Certified correlations of a spin-(½, 3/2, ½, 1) Heisenberg branched chain with four sites and one pendant spin per cell

Each cell n ∈ ℤ has spins aₙ, bₙ, cₙ and dₙ of lengths ½, 3/2, ½ and 1 (ħ = 1), and

H = Σₙ [aₙ·bₙ + aₙ·aₙ₊₁ + bₙ·cₙ + cₙ·dₙ].

Bound the mean of O = dₙ·aₙ₊₁, averaged over n, in every ground state, and then other correlations.

Bounds, including those on probabilities, are rounded outwards (lower ones down, upper ones up). Widths and probabilities come from the printed bounds.

The spectrum of O runs from −1 to 0.5. A matrix-product state of bond dimension χ = 48 has energy at most U = −3.1066 per cell. A ground state of H is a trial state for H + tΣₙO, so if that operator's energy is at least L(t), then t⟨O⟩ ≥ L(t) − U.

For t = 0.25, that operator is the sum of the translates of

K = a₁·b₁ + a₁·a₂ + b₁·c₁ + c₁·d₁ + 0.25 d₁·a₂.

The lowest sectors of K begin at −2.625 for total spin 0, −3.098 for 1 and −3.1051 for 2. So ⟨O⟩ ≥ (−3.106 + 3.1066)/0.25 ≥ 0.002.

Averaged over translations, any state's density matrix on the consecutive sites a₁, b₁, c₁, d₁, a₂, b₂, c₂, d₂ (written a₁…d₂) has equal marginals on its first and last four spins. Minimizing the energy over all such matrices, at round values of t picked with hindsight from the optimization below, gives:

t | L(t) | ⟨O⟩
−10 | −8.039 | ≤ 0.494
−5 | −5.563 | ≤ 0.492
−2 | −4.103 | ≤ 0.499
0.1 | −3.1574 | ≥ −0.508
0.2 | −3.1210 | ≥ −0.072
0.5 | −3.161 | ≥ −0.109

With t optimized for each side, and shown rounded, the interval closes as follows. Each row rests on separate certificates, which are not printed. Widths are fractions of the operator's spectral range.

best cluster tried of each length, by L(0) | L(0) | best t (lower, upper) | ⟨O⟩ | width | time
a₁…a₂ | −3.213 | 0.255, −20 | 0.014 to 0.5 (valid, but perhaps not optimal) | 32% | 0.4 s
a₁…b₂ | −3.204 | 0.275, −9.2 | 0.020 to 0.498 | 32% | 0.3 s
a₁…c₂ | −3.196 | 0.28, −4.6 | 0.023 to 0.492 | 31% | 0.2 s
a₁…d₂ | −3.196 | 0.2835, −4.5 | 0.032 to 0.492 | 31% | 1 s

Without any U, a₁…d₂ allows −1 to 0.5; with U = −2.24999 (χ = 1), −0.934 to 0.5; with U = −3.043 (χ = 2), −0.172 to 0.499; with U = −3.089 (χ = 4), −0.028 to 0.495.

The same method bounds other means. The last two columns, from the density matrix that gives L(0) and from the trial state, are uncertified.

operator | spectral range | proved on a₁…d₂ | width | at L(0) | trial state
aₙ·bₙ | 2 | −1.238 to −0.792 | 22% | −1.089 | −1.159
aₙ·aₙ₊₁ | 1 | −0.572 to −0.154 | 42% | −0.376 | −0.220
bₙ·cₙ | 2 | −1.201 to −0.728 | 24% | −1.018 | −1.018
cₙ·dₙ | 1.5 | −0.901 to −0.452 | 30% | −0.713 | −0.710
dₙ·aₙ₊₁ | 1.5 | 0.032 to 0.492 | 31% | 0.393 | 0.351
aₙ·cₙ | 1 | 0.122 to 0.248 | 13% | 0.209 | 0.219
bₙ·dₙ | 4 | 0.908 to 1.5 | 15% | 1.413 | 1.398
cₙ·aₙ₊₁ | 1 | −0.288 to −0.035 | 25% | −0.163 | −0.135
dₙ·bₙ₊₁ | 4 | −2.194 to 0.026 | 56% | −1.761 | −1.371

These averages over n have consequences. The spins aₙ and bₙ are entangled for at least some n, as −0.792 < −0.75, the limit for separable states. The spins bₙ and cₙ add up to 1 with mean probability 73.9 to 97.6%. The spins cₙ and dₙ add up to ½ with mean probability 63.4 to 93.4%. The sign of ⟨dₙ·bₙ₊₁⟩ stays open.